Quantum free energy of a crystal with the half-Heusler structure at T = 1/4

An infinite crystal has lattice vectors (0, 2, 2), (2, 0, 2) and (2, 2, 0), with A of mass 2 at (0, 0, 0), B of mass 1 at (1, 1, 1) and C of mass 6 at (2, 2, 2). Each pair along a unit vector n has energy ½κ(n·(u − u′))² in its displacements, with κ = 3 at distance √3 and κ = 1 at distance 2. With ħ and Boltzmann's constant 1, bound W, the excess of the quantum over the classical free energy per mode.

Bounds are rounded outwards (lower ones down, upper ones up), and the gaps between them come from the printed numbers.

W is the mean of g = T ln(sinh y/y), y = 2√x, over the eigenvalues x = ω² of D, the matrix of force constants with each row divided by the mass of its site. As a sum of T ln(1 + x/ν²) over Matsubara frequencies ν, g(x) has derivatives of alternating sign. Since (a − b)² ≤ 2a² + 2b² for each spring, x is at most twice the highest ω² of one atom with the rest clamped, so x ≤ 16.

Site A has four springs of 3 to mass 1 and six springs of 1 to mass 6, so its own block of D has eigenvalues 3, 3, 3 and it adds to tr D² 3×3² + 4×9/2 + 6×1/12 = 91/2.
Site B has four springs of 3 to mass 6 and four springs of 3 to mass 2, so its own block of D has eigenvalues 8, 8, 8 and it adds to tr D² 3×8² + 4×3/2 + 4×9/2 = 216.
Site C has four springs of 3 to mass 1 and six springs of 1 to mass 2, so its own block of D has eigenvalues 1, 1, 1 and it adds to tr D² 3×1² + 4×3/2 + 6×1/12 = 19/2.

For k = 0, 1, …, the moments mₖ = ⟨xᵏ⟩ begin 1, 4, 271/9, 796/3, 87425/36, 606683/27, 15032879/72, 315069773/162. The means of (16 − x)xᵏ begin 12, 305/9, 1948/9, 65407/36, 442417/27, 32556787/216.

A Gauss, Radau or Lobatto rule replaces the spectrum by a few weighted nodes with the same moments up to order K, fixing none, one or both ends of x's range as nodes. The others are the roots of a polynomial that is orthogonal under the weight which vanishes at those ends. The rule integrates a Hermite interpolant of g, whose remainder has one sign, so rules with a node at 0 give lower bounds and the others upper bounds.
K = 1: Lobatto gives (3/4) g(0) + (1/4) g(16), so W ≥ 0.326.
   Gauss gives g(4), so W ≤ 0.481.
K = 2: Radau gives (127/271) g(0) + (144/271) g(271/36), so W ≥ 0.410.
   Radau gives 0.9108 g(305/108) + (127/1423) g(16) ≈ 0.331 + 0.117, so W ≤ 0.448.
K = 3: Lobatto gives 0.41837 g(0) + 0.55196 g(1948/305) + 0.029670 g(16) ≈ 0 + 0.378 + 0.039, so W ≥ 0.417.
   Gauss, from the roots of 1143x² − 11736x + 12527, gives 0.6445 g(1.210) + 0.3555 g(9.058) ≈ 0.114 + 0.314, so W ≤ 0.428.
K = 4: Radau, from the roots of 50108x² − 558708x + 881999, gives 0.1768 g(0) + 0.491812 g(1.90365) + 0.33135 g(9.2464) ≈ 0 + 0.12876 + 0.29682, so W ≥ 0.4255.
   Radau, from the roots of 469436x² − 4687396x + 4770319, gives 0.632073 g(1.15018) + 0.364804 g(8.83499) + 0.003123 g(16) ≈ 0.106642 + 0.316384 + 0.004081, so W ≤ 0.4272.
K = 5: Lobatto, from the roots of x² − 11.0063x + 16.6835, gives 0.1635 g(0) + 0.50039 g(1.8152) + 0.33564 g(9.1911) + 0.00042468 g(16) ≈ 0 + 0.12580 + 0.29939 + 0.00055, so W ≥ 0.42574.
   Gauss, from the roots of 16845252x³ − 218675952x² + 613269681x − 338109700, gives 0.449853 g(0.731254) + 0.227591 g(2.95196) + 0.322556 g(9.29824) ≈ 0.050297 + 0.085784 + 0.290090, so W ≤ 0.42618.

Gaps are relative to the last row's midpoint, W ≈ 0.426, and K = 9 is skipped.
K | W ≥ | W ≤ | gap/W
6 | 0.42595 | 0.42611 | 0.038%
7 | 0.425989 | 0.426052 | 0.015%
8 | 0.4260402 | 0.4260492 | 0.0021%
10 | 0.42604286 | 0.42604353 | 0.00016%
11 | 0.42604301 | 0.42604330 | 6.8×10⁻⁵%
These rules and 12 exact moments took 1 s. The Wigner–Kirkwood series begins 2/3 − 271/405 + 12736/8505 − 6994/1701 ≈ −2.617, with growing terms. At K = 8, knowing only x ≤ 32 gives W ≤ 0.4260502, and having no ceiling W ≤ 0.4260513, which multiply the gap by 1.1 and 1.2.

Doubling the mass of every B changes the moments to 1, 8/3, 103/9, 173/3, 11105/36, …, and K = 11 then gives 0.32165375 ≤ W′ ≤ 0.32165380. The reduced isotopic partition-function ratio r per B has ln r = 9(W − W′)/T, so 3.758011 ≤ ln r ≤ 3.758024, where Bigeleisen and Mayer's first-order formula gives 8.00.